Band bottom of a hexagonal array of antidots with space group P3̄m1

A particle in the infinite continuum has H = −∇²/(4π²) + V. The cell is spanned by two unit vectors 120° apart and a perpendicular one of length 1.6. With centres in fractional coordinates, V = 0.4 in balls of radius 0.4 centred at (1/3, 2/3, 0.3) and (2/3, 1/3, 0.7); and V = 0 elsewhere. Bound its least energy E₀.

Bounds are rounded outwards (lower ones down, upper ones up), and each term in a sum's upper bound is rounded up. Percentage widths come from the printed numbers.

The balls fill f = 2×(4π/3)×0.4³/(1.6×√3/2) ≈ 0.386944 of the cell. So ⟨V⟩ ≈ 0.154778, its variance is σ² ≈ 0.037955, and 0 ≤ E₀ ≤ 0.1548. Wave vectors are listed in the reciprocal basis, so exp(2πi G·r) is periodic for integers G = (h, j, l), and |G|² = (4/3)[h² + hj + j² + (75/256)l²]. The ground state is periodic, and every wave but the constant has kinetic energy t = |G|² ≥ 0.390625. Temple's bound is ⟨V⟩ − σ²/(0.390625 − ⟨V⟩) ≥ −0.007, no better than min V. Capping all those t at 0.390625 lowers H to 0.390625 + V minus 0.390625 times the projector on the constant. So E is a lower bound if 0.390625 + V − E is positive, with harmonic mean at least 0.390625. At E = 0.0857 that mean is 1/(0.386944/0.704925 + 0.613056/0.304925) ≈ 0.39071.

The Fourier coefficients are V(G) = V f F S, where F = 3(sin x − x cos x)/x³ at x = 2π|G| × radius, and S is the mean of exp(−2πi G·r) over the centres. Let w sum |V(G)|² over a set of equivalent G, so that by Parseval the w total σ². Off the constant, H ≥ t, so by the Schur complement any E below 0.390625 with Σ w/(t − E) ≤ ⟨V⟩ − E is a lower bound. Try E = 0.1261, with F and w calculated from unrounded values:

G | count | t | x | F | S | w | w/(t − 0.1261) ≤
(0, 0, 1) | 2 | 25/64 | 1.57 | 0.774 | −0.309 | 0.00274116 | 0.01037
(1, 0, 0) | 6 | 4/3 | 2.90 | 0.375 | −0.5 | 0.00505747 | 0.00419
(0, 0, 2) | 2 | 1.5625 | 3.14 | 0.304 | −0.809 | 0.00289737 | 0.00202
(1, 0, 1) | 6 | 331/192 | 3.30 | 0.259 | −0.669 | 0.00431330 | 0.00270
(0, 1, 1) | 6 | 331/192 | 3.30 | 0.259 | 0.978 | 0.00921716 | 0.00577
(1, 0, 2) | 6 | 139/48 | 4.28 | 0.034 | 0.914 | 0.00014214 | 0.00006
(0, 1, 2) | 6 | 139/48 | 4.28 | 0.034 | −0.105 | 1.86×10⁻⁶ | 0.00001
(0, 0, 3) | 2 | 225/64 | 4.71 | −0.029 | 0.809 | 2.58×10⁻⁵ | 0.00001

The remaining 0.01356, or 36% of σ², has t ≥ 4 and adds at most 0.00351. The total, 0.02864, is under ⟨V⟩ − E ≥ 0.02867, so E₀ ≥ 0.1261, which beats 0.0857.

Now keep all waves below t = Λ, and write [g] for a function's matrix in them. Schur's bound subtracts ([V²] − [V]²)/(Λ − E) from [V]. Capping the kinetic energy at Λ replaces [V] by [1/(Λ + V − E)]⁻¹ − Λ + E, since a positive g is at least [1/g]⁻¹. Either way, E is a lower bound if t plus that matrix has no eigenvalue below E.

waves | Λ | Ritz (upper) | Schur | capped | width/(⟨V⟩ − E₀) | time
1 | 0.391 | 0.155 | 0.044 | 0.085 | 335% | 3 ms
23 | 2.90 | 0.1352 | 0.1304 | 0.1308 | 21% | 4 ms
43 | 4.39 | 0.1349 | 0.1320 | 0.1322 | 13% | 5 ms
135 | 8.85 | 0.13406 | 0.13324 | 0.13326 | 3.8% | 21 ms
391 | 52/3 | 0.13390 | 0.13360 | 0.13361 | 1.4% | 0.2 s
989 | 31.1 | 0.13386 | 0.13372 | 0.13372 | 0.67% | 2.5 s

So 0.13372 ≤ E₀ ≤ 0.13386. The table's percentages take ⟨V⟩ − E₀ as 0.020918. From 135 waves on, the width falls about as Λ^−1.4. The Ritz state has kinetic energy 0.020, and 29% of its weight in the balls, which fill 39%.

Second-order perturbation theory has Σw/t ≈ 0.0070174 + 0.0037931 + 0.0018543 + 0.0025020 + 0.0053465 + 0.0000491 + 0.0000006 + 0.0000073, plus at most 0.00339. Its energy, in [0.1308, 0.1343], isn't placed on either side of E₀ by these bounds.

At other strengths:

V scaled by | ⟨V⟩ | capped, one wave | E₀ from 391 waves
−1 | −0.1548 | −0.2507 | [−0.17715, −0.17680]
0.25 | 0.0387 | 0.0330 | [0.03732, 0.03735]
1 | 0.1548 | 0.0857 | [0.13361, 0.13390]
4 | 0.6191 | 0.1299 | [0.3552, 0.3584]